A correlation in the three-state Potts model with couplings of both signs on the square–hexagon–dodecagon lattice with two types of bond

The infinite square–hexagon–dodecagon lattice has sites A to L in each cell (x,y). With a bare letter meaning cell 0, the bonds of type 1 are the translates of A–B, A–L(0,−1), B–K(1,−1), C–D, C–E, D–F, E–H, F–I, G–J(−1,0), G–K, H–I and J–L; those of type 2 are the translates of A–C, B–D, E–G, F–J, H–K and I–L. Each site has one of the colours a, b, c, and δᵢⱼ is 1 for equal colours and 0 otherwise. The Boltzmann weight has a factor (1/5)^δᵢⱼ for each bond of type 1 and 4^δᵢⱼ for each bond of type 2. Bound ⟨δᵢⱼ⟩ on sites B and D, averaged over the lattice's symmetries, in any periodic Gibbs state.

Bounds are rounded outwards (lower ones down, upper ones up), and the gaps between them come from the printed numbers.

Averaging over lattice symmetries and permuting the colours keeps a state Gibbs. In a Gibbs state any finite set of free sites has Boltzmann probabilities given its boundary (the Dobrushin–Lanford–Ruelle equations), but the boundary's distribution is unknown. So any quantity's average lies between its least and greatest conditional mean, and terms that average to zero by symmetry may be added to it first. The tables give these conditional means, with one boundary state for each distinct row of means, and in each ⟨X⟩ is the wanted average.

Let site 0 = A be free, with the boundary 1 = B, 2 = L(0,−1), 3 = C. Take X = δ₀₃.
boundary | odds a:b:c | X
aaa | 4:25:25 | 2/27
aab | 1:100:25 | 50/63
aba | 4:1:5 | 2/5
abc | 1:1:20 | 10/11
X is least at aaa, so ⟨X⟩ ≥ 2/27. X is greatest at abc, so ⟨X⟩ ≤ 10/11.

Let sites 0 = A and 1 = C be free, with the boundary 2 = B, 3 = L(0,−1), 4 = D, 5 = E. Take X = δ₀₁ and Y = δ₂₄. By symmetry ⟨X⟩ = ⟨Y⟩.
boundary | X | Y | X + (1/8)(X − Y)
aaaa | 278/353 | 1 | 0.761
aaab | 302/405 | 1 | 0.714
aaba | 302/405 | 0 | 0.839
aabb | 150/257 | 0 | 0.657
aabc | 110/261 | 0 | 55/116
abab | 54/65 | 1 | 0.810
abac | 22/41 | 1 | 0.479
abba | 54/65 | 0 | 0.935
abbc | 22/41 | 0 | 0.604
X + (1/8)(X − Y) is least at aabc, so ⟨X⟩ ≥ 55/116. X is greatest at abab and abba, so ⟨X⟩ ≤ 54/65.

Let sites 0 = A, 1 = B and 2 = C be free, with the boundary 3 = L(0,−1), 4 = K(1,−1), 5 = D, 6 = E. Take X = δ₀₂, Y = δ₀₁ and V = δ₂₅. By symmetry ⟨Y⟩ = ⟨V⟩.
boundary | X | Y | V | X − (2/3)(Y − V) | X + (1/3)(Y − V)
aaaa | 0.762 | 0.099 | 0.011 | 0.703 | 0.791
aaab | 222/305 | 6/61 | 0.084 | 0.718 | 0.733
aaba | 0.7884 | 6/61 | 0.1057 | 0.793 | 0.786
aabb | 0.695 | 0.088 | 0.017 | 0.648 | 0.719
aabc | 0.5310 | 0.1181 | 0.1556 | 0.556 | 0.519
abaa | 0.7808 | 27/841 | 23/2523 | 0.765 | 0.788
abab | 98/135 | 8/189 | 23/315 | 0.746 | 0.716
abac | 250/331 | 28/993 | 23/331 | 0.783 | 0.742
abba | 314/435 | 8/87 | 23/145 | 0.766 | 0.700
abbb | 518/873 | 9/97 | 23/873 | 0.549 | 0.616
abbc | 22/45 | 4/45 | 23/105 | 0.576 | 0.446
abca | 78/97 | 58/873 | 29/291 | 0.826 | 2077/2619
abcb | 26/51 | 58/561 | 29/187 | 916/1683 | 0.493
abcc | 0.703 | 37/593 | 29/1779 | 0.672 | 0.718
X − (2/3)(Y − V) is least at abcb, so ⟨X⟩ ≥ 916/1683. X + (1/3)(Y − V) is greatest at abca, so ⟨X⟩ ≤ 2077/2619.

Using every such identity gives a linear program for the boundary states' probabilities. Each row below adds one set of free sites, which replaces any that it contains. Gaps are relative to |⟨δᵢⱼ⟩ − 1/3|, the distance from random states, which is 0.376 at the Monte Carlo estimate ⟨δᵢⱼ⟩ ≈ 0.709.
region added | unknowns | ⟨δᵢⱼ⟩ ≥ | ⟨δᵢⱼ⟩ ≤ | gap | time
each single site | 5 | 0.074 | 0.910 | 222% | <0.01 s
A, C | 10 | 0.512 | 0.797 | 76% | <0.01 s
A, B | 20 | 0.513 | 0.797 | 76% | 0.01 s
L(0,−1), A | 30 | 0.543 | 0.797 | 68% | 0.02 s
A, B, C | 24 | 0.581 | 0.777 | 52% | 0.02 s
A, C, E | 55 | 0.614 | 0.766 | 40% | 0.04 s
A, B, C, D | 49 | 0.616 | 0.765 | 40% | 0.03 s
A, B, C, D, E | 41 | 0.651 | 0.758 | 28% | 0.07 s
A, B, C, D, E, G | 122 | 0.687 | 0.735 | 13% | 0.7 s
A, B, C, D, E, G, H | 122 | 0.687 | 0.735 | 13% | 3 s

In row 8, the range is [0.605, 0.772] from one region and its own symmetries alone, the same with identities between single sites and [0.650, 0.760] with those between pairs. The largest shifts, in total variation, that each neighbour alone can cause in a site's distribution sum to as much as 2×28/55 + 25/42 ≈ 1.61, so Dobrushin's criterion does not apply. With the weight (1/5)^(δᵢⱼ) changed to w^(δᵢⱼ), row 8 gives [0.609, 0.803] at w = 1/15, [0.632, 0.783] at w = 1/8, [0.666, 0.724] at w = 1/3 and [0.669, 0.694] at w = 1/2.